Do the charges −1, −1.05 and 1.2 bind at masses 1, 1/2 and ∞?

In the 3D continuum (ħ = 1), three particles with masses 1, 1/2 and ∞ and charges −1, −1.05 and 1.2 have
H = p₁²/2 + p₂² + 1.05/r₁₂ − 1.2/r₁₃ − 1.26/r₂₃.
E is the bottom of the spectrum, with particle 3 fixed.

Final and intermediate bounds are rounded outwards (lower ones down, upper ones up), with their coefficients rounded in the safe direction. Percentages come from the printed numbers.

1. The threshold. The atom 13 has reduced mass 1 and energy −0.72 and the atom 23 has reduced mass 1/2 and energy −0.3969, so binding means E < −0.72. Far away, particle 2 feels −0.21/r, which guarantees some binding but not how much.

2. One exponential. Any state's mean energy bounds E from above. Put r₁₂ = x + y, r₁₃ = x + z, r₂₃ = y + z, with volume r₁₂r₁₃r₂₃ dx dy dz. For the weight exp(−αx − βy − γz), let Π = αβγ. In units of 1/Π³, the overlap (the integral of 1) is 2(α + β + γ)(αβ + αγ + βγ) − 4Π, and the integral of 1/r₁₂ is 2α²β² + (α + β + γ)Π. By parts, ψ = e^(−F) has ⟨p²⟩ = ⟨∇²F⟩/2. Between two exponentials with exponents a, b and a′, b′ at a particle, its p² gives (a + b)(a′ + b′) − (ab′ + a′b)(1 − cos θ), with θ the angle there, and the integral of 1 − cos θ₁ is 4α²(β + γ). Take ψ = exp(−9r₁₃/2 − r₂₃/2).
ψ² has (α, β, γ) = (9, 1, 10), Π = 90 and overlap 2·20·109 − 4·90 = 4000. 1/r₁₂ gives 2·9² + 1800 = 1962, 1/r₁₃ gives 2·90² + 1800 = 18000 and 1/r₂₃ gives 2·10² + 1800 = 2000.
Then p₁² gives (9/2)·18000 = 81000 and p₂² gives (1/2)·2000 = 1000. The kinetic energy is (1/2)·81000 + 1000 = 41500 and the net attraction is −1.05·1962 + 1.2·18000 + 1.26·2000 = 22059.9.
Multiplying the exponents by λ gives ⟨H⟩ ≤ 10.375λ² − 5.5149λ. At λ ≈ 0.2658, E ≤ −5.5149²/(4·10.375) ≤ −0.7328. That is 1.8% below −0.72.

3. Two exponentials. Take ψ = φ + χ/2, with φ = exp(−7r₁₃ − r₂₃) and χ = exp(3r₁₂ − 7r₁₃ − 6r₂₃).
φ² has (α, β, γ) = (14, 2, 16), Π = 448 and overlap 2·32·284 − 4·448 = 16384. 1/r₁₂ gives 2·28² + 14336 = 15904, 1/r₁₃ gives 2·224² + 14336 = 114688 and 1/r₂₃ gives 2·32² + 14336 = 16384.
Then p₁² gives 7·114688 = 802816 and p₂² gives 16384. The kinetic energy is (1/2)·802816 + 16384 = 417792 and the net attraction is −1.05·15904 + 1.2·114688 + 1.26·16384 = 141570.24.
φχ has (α, β, γ) = (11, 4, 21), Π = 924 and overlap 2·36·359 − 4·924 = 22152. 1/r₁₂ gives 2·44² + 33264 = 37136, 1/r₁₃ gives 2·231² + 33264 = 139986 and 1/r₂₃ gives 2·84² + 33264 = 47376. The three 1 − cos θ give 12100, 2048 and 26460.
Then p₁² gives 28·22152 + 21·12100 = 874356 and p₂² gives 3·22152 + 3·2048 = 72600. The kinetic energy is (1/2)·874356 + 72600 = 509778 and the net attraction is −1.05·37136 + 1.2·139986 + 1.26·47376 = 188684.16.
χ² has (α, β, γ) = (8, 6, 26), Π = 1248 and overlap 2·40·412 − 4·1248 = 27968. 1/r₁₂ gives 2·48² + 49920 = 54528, 1/r₁₃ gives 2·208² + 49920 = 136448 and 1/r₂₃ gives 2·156² + 49920 = 98592.
Then p₁² gives −3·54528 + 7·136448 = 791552 and p₂² gives −3·54528 + 6·98592 = 427968. The kinetic energy is (1/2)·791552 + 427968 = 823744 and the net attraction is −1.05·54528 + 1.2·136448 + 1.26·98592 = 230709.12.
Relative to φ², the other two have the weights (16/33)³ ≈ 0.1139772 and (1/4)·(14/39)³ ≈ 0.01156459. The sums are about 19232.3 for the norm, 485421 for the kinetic energy and 165744 for the attraction.
Multiplying the exponents by λ gives ⟨H⟩ ≤ 25.240λ² − 8.6180λ. At λ ≈ 0.1707, E ≤ −8.6180²/(4·25.240) ≤ −0.7356.

4. Bazley's lower bound. Without 1.05/r₁₂ the ground state is exp(−1.2r₁₃ − 0.63r₂₃), at −0.72 − 0.3969 = −1.1169, and the next level is 0.297675 higher. The bare ground state has ⟨r₁₂⟩ = 3/2.4 + 3/1.26 − (3·1.2² + 7·1.2·0.63 + 3·0.63²)/(2·1.83³) ≤ 2.750, so by Cauchy–Schwarz 1.05/r₁₂ is at least 1.05/2.750 times its projector. That lifts this one state and leaves the next level where it is.
E ≥ −1.1169 + min(1.05/2.750, 0.297675) ≥ −0.8193.

Result: −0.8193 ≤ E ≤ −0.7356. The system is bound by at least 0.7356 − 0.72 = 0.0156, or about 2.2% of the atom's binding energy. A large basis gives −0.7371 (uncertified), so the proof finds about 91% of the binding.
Step 3's state has ⟨1/r₁₂⟩ ≤ 0.185, ⟨1/r₁₃⟩ ≈ 1.17 and ⟨1/r₂₃⟩ ≈ 0.203. So it stays below −0.72 while the coefficient of 1/r₁₂ is under 1.05 + 0.0156/0.185 ≥ 1.134.

Second case. Three particles with masses 1, 1/2 and ∞ and charges −1, −1.1 and 1.2 have
H = p₁²/2 + p₂² + 1.1/r₁₂ − 1.2/r₁₃ − 1.32/r₂₃.

1. The threshold. The atom 13 has reduced mass 1 and energy −0.72 and the atom 23 has reduced mass 1/2 and energy −0.4356, so binding means E < −0.72. Far away, particle 2 feels −0.22/r, which guarantees some binding but not how much.

2. One exponential. Take ψ = exp(r₁₂/2 − 13r₁₃/2 − 3r₂₃/2).
ψ² has (α, β, γ) = (12, 2, 16), Π = 384 and overlap 2·30·248 − 4·384 = 13344. 1/r₁₂ gives 2·24² + 11520 = 12672, 1/r₁₃ gives 2·192² + 11520 = 85248 and 1/r₂₃ gives 2·32² + 11520 = 13568.
Then p₁² gives −(1/2)·12672 + (13/2)·85248 = 547776 and p₂² gives −(1/2)·12672 + (3/2)·13568 = 14016. The kinetic energy is (1/2)·547776 + 14016 = 287904 and the net attraction is −1.1·12672 + 1.2·85248 + 1.32·13568 = 106268.16.
Multiplying the exponents by λ gives ⟨H⟩ ≤ 21.576λ² − 7.9637λ. At λ ≈ 0.1845, E ≤ −7.9637²/(4·21.576) ≤ −0.7348. That is 2.1% below −0.72.

3. Two exponentials. Take ψ = φ + χ/2, with φ = exp(−7r₁₃ − r₂₃) and χ = exp(3r₁₂ − 7r₁₃ − 6r₂₃).
φ² has (α, β, γ) = (14, 2, 16), Π = 448 and overlap 2·32·284 − 4·448 = 16384. 1/r₁₂ gives 2·28² + 14336 = 15904, 1/r₁₃ gives 2·224² + 14336 = 114688 and 1/r₂₃ gives 2·32² + 14336 = 16384.
Then p₁² gives 7·114688 = 802816 and p₂² gives 16384. The kinetic energy is (1/2)·802816 + 16384 = 417792 and the net attraction is −1.1·15904 + 1.2·114688 + 1.32·16384 = 141758.08.
φχ has (α, β, γ) = (11, 4, 21), Π = 924 and overlap 2·36·359 − 4·924 = 22152. 1/r₁₂ gives 2·44² + 33264 = 37136, 1/r₁₃ gives 2·231² + 33264 = 139986 and 1/r₂₃ gives 2·84² + 33264 = 47376. The three 1 − cos θ give 12100, 2048 and 26460.
Then p₁² gives 28·22152 + 21·12100 = 874356 and p₂² gives 3·22152 + 3·2048 = 72600. The kinetic energy is (1/2)·874356 + 72600 = 509778 and the net attraction is −1.1·37136 + 1.2·139986 + 1.32·47376 = 189669.92.
χ² has (α, β, γ) = (8, 6, 26), Π = 1248 and overlap 2·40·412 − 4·1248 = 27968. 1/r₁₂ gives 2·48² + 49920 = 54528, 1/r₁₃ gives 2·208² + 49920 = 136448 and 1/r₂₃ gives 2·156² + 49920 = 98592.
Then p₁² gives −3·54528 + 7·136448 = 791552 and p₂² gives −3·54528 + 6·98592 = 427968. The kinetic energy is (1/2)·791552 + 427968 = 823744 and the net attraction is −1.1·54528 + 1.2·136448 + 1.32·98592 = 233898.24.
Relative to φ², the other two have the weights (16/33)³ ≈ 0.1139772 and (1/4)·(14/39)³ ≈ 0.01156459. The sums are about 19232.3 for the norm, 485421 for the kinetic energy and 166081 for the attraction.
Multiplying the exponents by λ gives ⟨H⟩ ≤ 25.240λ² − 8.6355λ. At λ ≈ 0.1711, E ≤ −8.6355²/(4·25.240) ≤ −0.7386.

4. Bazley's lower bound. Without 1.1/r₁₂ the ground state is exp(−1.2r₁₃ − 0.66r₂₃), at −0.72 − 0.4356 = −1.1556, and the next level is 0.3267 higher. The bare ground state has ⟨r₁₂⟩ = 3/2.4 + 3/1.32 − (3·1.2² + 7·1.2·0.66 + 3·0.66²)/(2·1.86³) ≤ 2.655, so by Cauchy–Schwarz 1.1/r₁₂ is at least 1.1/2.655 times its projector.
E ≥ −1.1556 + min(1.1/2.655, 0.3267) = −0.8289.

Result: −0.8289 ≤ E ≤ −0.7386. The system is bound by at least 0.7386 − 0.72 = 0.0186, or about 2.6% of the atom's binding energy. A large basis gives −0.7401 (uncertified), so the proof finds about 93% of the binding.
Step 3's state has ⟨1/r₁₂⟩ ≤ 0.185, ⟨1/r₁₃⟩ ≈ 1.18 and ⟨1/r₂₃⟩ ≈ 0.204. So it stays below −0.72 while the coefficient of 1/r₁₂ is under 1.1 + 0.0186/0.185 ≥ 1.20.